Exact dimer ground states of a spin-(1, 1, ½) chain with one dimer and a lone spin per cell

Each cell n ∈ ℤ has spins aₙ, bₙ and cₙ of lengths 1, 1 and ½ (ħ = 1), in that order. With Tₙ = aₙ + bₙ,

H = D + λV, D = Σₙ 0.5 Tₙ², V = Σₙ [cₙ·Tₙ₊₁ + aₙ₊₁·Tₙ].

Singlets on these dimers have energy 0. Bracket the range −λ₋ ≤ λ ≤ λ₊ in which no state is lower.

Bounds are rounded outwards (lower ones down, upper ones up), but values after ≈ are rounded to the nearest. Percentages come from the printed bounds.

If C is a spin, or a sum of spins, outside a dimer of total spin T, and has length at most ℓ, then −r T²/2 ≤ C·T ≤ ℓ T²/2, with r = 1 for ℓ = ½ and ℓ + 1 otherwise, the triplet being the worst case. H ≥ 0 as long as each dimer's term in D pays for its terms in λV.

For λ > 0, the terms of V, grouped by dimer, obey (cₙ₋₁ + aₙ₊₁)·Tₙ ≥ −(5/2) Tₙ²/2, so λ₊ ≥ 2/5.

Any state with ⟨λV⟩ < 0 wins once |λ| > ⟨D⟩/|⟨V⟩|. Trial states that gained little or nothing are left out. As a product state that repeats every two cells, couple c₁ + a₂ (spin 3/2) with b₂ to total spin ½, pointing down, so that ⟨c₁·b₂⟩ = −5/6, ⟨a₂·b₂⟩ = −5/3, ⟨cᶻ₁⟩ = −5/18, ⟨aᶻ₂⟩ = −5/9 and ⟨bᶻ₂⟩ = 1/3; likewise c₂ + a₃ with b₃, pointing up. Per cell this has ⟨D⟩ = 1/3 and ⟨V⟩ = −37/81, so λ₊ ≤ 27/37 ≈ 0.7297. The best state of a finite run, with singlets and unpolarized lone spins elsewhere, gives λ₊ ≤ 0.5278 on c₁…b₃ (total spin 0) and 0.4925 on c₁…b₄ (½). Matrix-product states of bond dimension χ give λ₊ ≤ 0.7002/1.4333 ≤ 0.4886 (χ = 8), 0.7273/1.5201 ≤ 0.4785 (χ = 16) and 0.7221/1.5130 ≤ 0.4773 (χ = 32). Sharing each term among its copies in a cluster, equally or optimally, gives these lower bounds on λ₊:

best cluster tried of each length | equal shares | optimized | short of 0.4773 by | time
c₁…a₃ | 0.3999 | 0.3999 | 16% | 0.02 s
b₁…a₃ | 0.3999 | 0.3999 | 16% | 0.03 s
a₁…a₃ | 0.292 | 0.446 | 6.6% | 0.08 s
c₁…a₄ | 0.3999 | 0.448 | 6.1% | 0.3 s
c₁…b₄ | 0.386 | 0.449 | 5.9% | 3 s

So 0.449 ≤ λ₊ ≤ 0.4773. The lower bound comes from the row c₁…b₄, and the upper from the state with χ = 32, by separate certificates that are not printed.

For λ < 0, the terms of −V, grouped by dimer, obey −(cₙ₋₁ + aₙ₊₁)·Tₙ ≥ −(3/2) Tₙ²/2, so λ₋ ≥ 2/3. H is also the sum of the translates of

0.33 T₁² + 0.17 T₂² + λ[c₁·T₂ + a₂·T₁],

which on a₁…b₂ first turns negative at |λ| = 0.8914 for total spin ½, 0.6767 for 3/2, 0.7142 for 5/2 and 0.8400 for 7/2 (and no sooner for any other), so λ₋ ≥ 0.676.

As a product state that repeats every cell, point a₁, b₁, c₁ up. Per cell this has ⟨D⟩ = 3 and ⟨V⟩ = 3, so λ₋ ≤ 1. Finite runs give λ₋ ≤ 0.8494 on c₁…b₃ (total spin 2) and 0.7692 on c₁…b₄ (5/2). Matrix-product states give λ₋ ≤ 0.7645/1.0437 ≤ 0.7325 (χ = 8), 0.70185/0.96466 ≤ 0.7276 (χ = 16) and 0.68870/0.94789 ≤ 0.7266 (χ = 32). The shares printed above for a₁…b₂ are rounded, so its optimized bound below is higher. Clusters give these lower bounds on λ₋:

best cluster tried of each length | equal shares | optimized | short of 0.7266 by | time
a₁…b₂ | 0.603 | 0.677 | 6.8% | 0.03 s
c₁…b₃ | 0.532 | 0.679 | 6.6% | 0.04 s
a₁…a₃ | 0.4999 | 0.6829 | 6.0% | 0.06 s
a₁…b₃ | 0.566 | 0.693 | 4.6% | 0.5 s
c₁…b₄ | 0.584 | 0.697 | 4.1% | 3 s

So 0.697 ≤ λ₋ ≤ 0.7266. The lower bound comes from the row c₁…b₄, and the upper from the state with χ = 32, by separate certificates that are not printed.